Pairing of 13 active neutrons in the orbits above ⁵⁶Ni: quasi-spin bounds

Above a frozen core, the model keeps five levels (p3/2, f5/2, p1/2, g9/2, d5/2) at ε = 0, 0.8, 1.1, 3.5, 6 MeV, with room for 2, 3, 1, 5, 3 time-reversed pairs. Of the 13 neutrons, one in d5/2 stays unpaired (seniority 1), and its fixed energy 6 is left out. With p_j pairs in level j, and S₊ = Σ S_j₊ creating a pair in any state,
H = 1.6 p₂ + 2.2 p₃ + 7 p₄ + 12 p₅ − G S₊S₋, G = 2.5 MeV.
Bound the lowest energy E in this sector.

Bounds are rounded outwards (lower ones down, upper ones up), and the terms that go into them to the safe side. Gaps come from the printed numbers, unless stated otherwise.

Blocking leaves Ω = 2, 3, 1, 5, 2 places for 6 pairs. The levels are quasi-spins 1, 3/2, 1/2, 5/2, 1, with S_j₊S_j₋ = p_j(Ω_j − p_j + 1). The Fermi sea p = (2, 3, 1, 0, 0) gives E ≤ 7 − 2.5·(2·1 + 3·1 + 1·1) = −8. The total quasi-spin is ≤ 13/2, so its Casimir gives S₊S₋ ≤ 6·8 = 48 and E ≥ 7 − 2.5·48 = −113. The state φ that attains 48 fills each level to 6/13, and has energy (6/13)·66 − 120 ≤ −89.5.

Cauchy–Schwarz. With weights w = 0.17, 0.21, 0.12, 0.33, 0.17 of sum 1, S₊S₋ ≤ Σ S_j₊S_j₋/w_j, so H ≥ Σ f_j(p_j) with convex f_j:
f₁ = −(2.5/0.17) p(3 − p), increments −29.4, 0
f₂ = 1.6 p − (2.5/0.21) p(4 − p), increments −34.1, −10.3, 13.5
f₃ = 2.2 p − (2.5/0.12) p(2 − p), increments −18.6
f₄ = 7 p − (2.5/0.33) p(6 − p), increments −30.9, −15.7, −0.6, 14.6, 29.7
f₅ = 12 p − (2.5/0.17) p(3 − p), increments −17.4, 12.0
The 6 smallest increments end at −15.7 (next: −10.3) and give p = (1, 1, 1, 2, 1), so E ≥ −29.42 − 34.12 − 18.64 − 46.61 − 17.42 ≥ −146.3.

Schur complement. The state φ draws 6 of 13 places without replacement, so its energy variance is (6·7/12)·[545.52/13 − (66/13)²] ≤ 56.66. Orthogonal to φ the quasi-spin is ≤ 11/2, so S₊S₋ ≤ 5·7 and H ≥ 7 − 2.5·35 = −80.5. With φ's energy rounded down, the lower root of (−89.54 − E)(−80.5 − E) = 56.66 gives E ≥ −93.81.

Two-level pieces. Write H as a sum of four pieces, each with one step of the spectrum and a share of G, so that E is at least the sum of their minima. With q pairs above level k, a piece is tridiagonal in q, for two quasi-spins that Perron–Frobenius makes maximal.
k | piece | quasi-spins | q | lowest ≥
1 | 1.6 q − 0.275 S₊S₋ | 1, 11/2 | 4 to 6 | −5.402
2 | 0.6 q − 0.15 S₊S₋ | 5/2, 4 | 1 to 6 | −5.139
3 | 4.8 q − 1.225 S₊S₋ | 3, 7/2 | 0 to 6 | −44.554
4 | 5 q − 0.85 S₊S₋ | 11/2, 1 | 0 to 2 | −37.156
Piece 1 has diagonal (−2.95, −2.175, −0.3) and off-diagonal −0.275·(√70, √72). Shifted by 5.402, its pivots are 2.45, 1.07, 0.0039 > 0.
Piece 2 has diagonal (−1.35, −2.1, −2.25, −1.8, −0.75, 0.9) and off-diagonal −0.15·(√70, 12, √180, √160, √90). Shifted by 5.139, its pivots are 3.79, 2.62, 1.65, 0.890, 0.345, 0.18 > 0.
Piece 4 has diagonal (−30.6, −26.45, −18.9) and off-diagonal −0.85·(√72, √70). Shifted by 37.156, its pivots are 6.56, 2.77, 0.0063 > 0.
Summing all four, E ≥ −92.26.

Barta. No off-diagonal element of H is positive, so E is at least the least local energy Hψ/ψ of any ψ > 0. With the amplitude Π x_j^p_j on each placement of the 6 pairs, Hψ/ψ = Σ 2ε_j p_j − G[6 + (Σ p_j/x_j)(Σ (Ω_j − p_j) x_j)]. For x = 1, 0.964, 0.954, 0.811, 0.707, the five lowest of the 66 fillings p and the highest are
(2, 3, 1, 0, 0): 7 − 2.5·(6 + 6.1603·5.469) ≥ −92.23
(2, 3, 0, 1, 0): 11.8 − 2.5·(6 + 6.3451·5.612) ≥ −92.23
(2, 0, 0, 4, 0): 28 − 2.5·(6 + 6.9322·6.071) ≥ −92.22
(0, 0, 0, 5, 1): 47 − 2.5·(6 + 7.5797·6.553) ≥ −92.18
(0, 0, 0, 4, 2): 52 − 2.5·(6 + 7.7611·6.657) ≥ −92.17
(0, 3, 1, 0, 2): 31 − 2.5·(6 + 6.9892·6.055) ≥ −89.80
So E ≥ −92.23.

The projected BCS state (S₁₊ + 0.95 S₂₊ + 0.93 S₃₊ + 0.8 S₄₊ + 0.69 S₅₊)⁶|blocked⟩/6! has a squared norm of about 279, the t⁶ coefficient of (1 + t)² (1 + 0.9025 t)³ (1 + 0.8649 t) (1 + 0.64 t)⁵ (1 + 0.4761 t)². It has ⟨p⟩ ≈ 1.09, 1.56, 0.508, 2.14, 0.703 and, from unrounded values, Σ 2ε_j⟨p_j⟩ ≤ 26.9895 and ⟨S₊S₋⟩ ≥ 47.30243, so E ≤ 26.9895 − 2.5·47.30243 ≤ −91.266. Barta's least and greatest local energies Hψ/ψ for a converged ψ > 0 (66 components, 10 ms) give −91.268 ≤ E ≤ −91.267, with ⟨p⟩ ≈ 1.09, 1.56, 0.509, 2.14, 0.702. That upper bound is a gain of 83.267 MeV on the sea, of which this projected state misses 0.0012%.

The column G = 2.5 gives the gap from each lower bound above to −91.267, as a share of that gain. The other two use their own gains, and retuned, unrounded bounds.
method | G = 0.625 | G = 2.5 | G = 10 | time
Casimir | 183% | 26% | 5.8% | <1 ms
Cauchy–Schwarz | 134% | 66% | 56% | 30 ms
Schur | 128% | 3.1% | 0.024% | <1 ms
two-level pieces | 25% | 1.2% | 0.064% | 80 ms
Barta | 27% | 1.2% | 0.062% | 30 ms